Freezing one spin at a time: a lower bound for a 15-site piece of the square lattice in the attractive Hubbard model

The sites, with one orbital each, lie on a square grid:

 1   2   3       4   5
 6   7   8   9  10  11
            12  13
            14  15

The 19 nearest-neighbour bonds are 1–2–3, 4–5, 6–7–8–9–10–11, 12–13, 14–15, 1–6, 2–7, 3–8, 4–10, 5–11, 9–12, 10–13, 12–14 and 13–15. The Hamiltonian is H = −t Σ hᵢⱼ + U Σ nᵢ↑nᵢ↓, where hᵢⱼ = Σσ (c†ᵢσ cⱼσ + h.c.) hops along a bond. Here t = 1 and U = −4, so energies are in units of t.

We bound E₀, the lowest energy of this finite lattice model with 14 electrons, from below using only 15×15 matrices.

Bounds are rounded outwards (lower ones down, upper ones up), unless marked “about”. Gaps and percentages come from the printed numbers.

The one-electron levels are ±2.733, ±2.401, ±1.819, ±1.284, ±0.728, ±0.446, ±0.284 and 0, so 14 free electrons close a shell below a gap of 0.284. Minimizing the one-body part and the interaction separately gives about −47.39. From above, the best determinant found gives −36.171 and a matrix-product state of bond dimension 200 gives E₀ ≤ −37.375, a correlation energy of 1.204.

Every multiplet has a state with seven electrons of each spin. Write H = H↑ + H↓, where H↑ has the up spins' one-body terms and half of the interaction. The down electrons don't move in H↑ (a Falicov–Kimball model), so its minimum is found by freezing them on seven sites, lowering those by 2, and filling the lowest seven levels. H↓ has the same minimum. There are 6,435 patterns, in 4,719 symmetry classes, and all were bounded in interval arithmetic in 0.2 s. These are the lowest eight and the highest two. A bond is cut if just one of its ends holds a frozen electron.

frozen on | equivalent patterns | bonds cut | moving electrons there | energy ≥
{2, 5, 6, 8, 10, 12, 15} | 1 | 19 | 5.75 | −19.5857
{1, 3, 5, 7, 10, 12, 15} | 1 | 18 | 5.73 | −19.4302
{1, 3, 5, 7, 9, 13, 14} | 1 | 17 | 5.67 | −19.3693
{2, 4, 6, 8, 11, 12, 15} | 1 | 17 | 5.76 | −19.3113
{2, 4, 6, 8, 11, 13, 14} | 1 | 17 | 5.75 | −19.2920
{1, 3, 4, 7, 9, 13, 14} | 2 | 17 | 5.70 | −19.2772
{2, 4, 6, 9, 11, 13, 14} | 1 | 17 | 5.74 | −19.2657
{2, 5, 6, 8, 10, 13, 14} | 1 | 17 | 5.76 | −19.2631
{4, 6, 7, 8, 9, 12, 14} | 2 | 8 | not unique | −17.7767
{1, 2, 3, 4, 10, 13, 15} | 2 | 8 | not unique | −17.7480

With {2, 5, 6, 8, 10, 12, 15} frozen, the filled levels are −3.910, −3.601, −3.076, −2.628, −2.237, −2.095 and −2.040, and the next is 0.000. No pattern cuts more than its 19 bonds. Before rounding, the filled levels add up to the table's first energy, so E₀ ≥ 2×(−19.5857) = −39.1714. That closes 82% of the distance from −47.39 to the upper bound and leaves 149% of the correlation energy.

Nothing yet makes the frozen and the moving electrons share one density, as the two spins do at Sᶻ = 0 in any multiplet. Adding Σ wᵢ(nᵢ↑ − nᵢ↓) to H↑ and subtracting it from H↓ leaves H unchanged, and keeps the halves mirror images. A moving electron now pays wᵢ and a frozen one −wᵢ. The table gives mean densities per spin and site for the pattern above, each rounded on its own, and tuned values of w, with w₁ = 0.

equivalent sites | frozen | moving | trial state | w
1 | 0 | 0.15 | 0.44 | 0
2 | 1 | 0.82 | 0.54 | −0.12
3 | 0 | 0.15 | 0.45 | −0.01
4, 11 | 0 | 0.13 | 0.25 | 0.23
5 | 1 | 0.84 | 0.62 | 0.03
6 | 1 | 0.84 | 0.54 | −0.09
7 | 0 | 0.17 | 0.43 | 0.03
8 | 1 | 0.80 | 0.55 | −0.11
9 | 0 | 0.19 | 0.41 | 0
10 | 1 | 0.79 | 0.60 | −0.01
12 | 1 | 0.83 | 0.59 | −0.11
13 | 0 | 0.17 | 0.37 | 0.02
14 | 0 | 0.15 | 0.38 | 0
15 | 1 | 0.85 | 0.58 | −0.1

lowest patterns now | bonds cut | filled levels' sum ≥ | Σw over the pattern | energy ≥
{1, 3, 4, 7, 9, 13, 14} | 17 | −19.1637 | 0.27 | −19.4337
{2, 5, 6, 8, 10, 12, 15} | 19 | −19.9431 | −0.51 | −19.4331
{1, 3, 5, 7, 9, 13, 14} | 17 | −19.3534 | 0.07 | −19.4234
{1, 3, 5, 7, 10, 12, 15} | 18 | −19.5659 | −0.17 | −19.3959
{1, 3, 4, 7, 9, 11, 13} | 17 | −18.8525 | 0.5 | −19.3525
{3, 4, 6, 9, 11, 13, 14} | 16 | −18.9666 | 0.38 | −19.3466

So E₀ ≥ 2×(−19.4337) = −38.8674, and the gap shrinks by 17%, to 124% of the correlation energy. For other U and electron numbers N the same steps give:

U | N | a lowest pattern at w = 0 | bonds cut | E₀ ≥ | with tuned w | E₀ ≤ (determinant)
0.5 | 14 | {1, 3, 4, 7, 11, 13, 14} | 16 | −18.012 | −17.847 | −17.704
2 | 14 | {1, 3, 4, 7, 11, 13, 14} | 16 | −15.000 | −14.645 | −13.030
4 | 14 | {1, 3, 4, 7, 11, 13, 14} | 16 | −12.406 | −11.948 | −9.048
8 | 14 | {1, 3, 4, 7, 11, 13, 14} | 16 | −9.422 | −8.993 | −5.632
16 | 14 | {1, 3, 4, 7, 11, 14, 15} | 13 | −7.099 | −6.765 | −3.867
−4 | 8 | {1, 8, 10, 12} | 12 | −24.648 | −24.307 | −22.091
−4 | 10 | {1, 5, 8, 10, 14} | 13 | −29.535 | −29.229 | −26.790
−4 | 12 | {2, 5, 6, 8, 10, 14} | 16 | −34.395 | −34.061 | −31.366
−4 | 16 | {1, 3, 4, 7, 9, 11, 13, 14} | 19 | −43.172 | −42.868 | −40.171
−4 | 18 | {1, 3, 4, 7, 9, 11, 12, 13, 15} | 16 | −46.395 | −46.061 | −43.475
−4 | 20 | {2, 3, 4, 6, 7, 9, 11, 12, 13, 15} | 13 | −49.535 | −49.229 | −46.790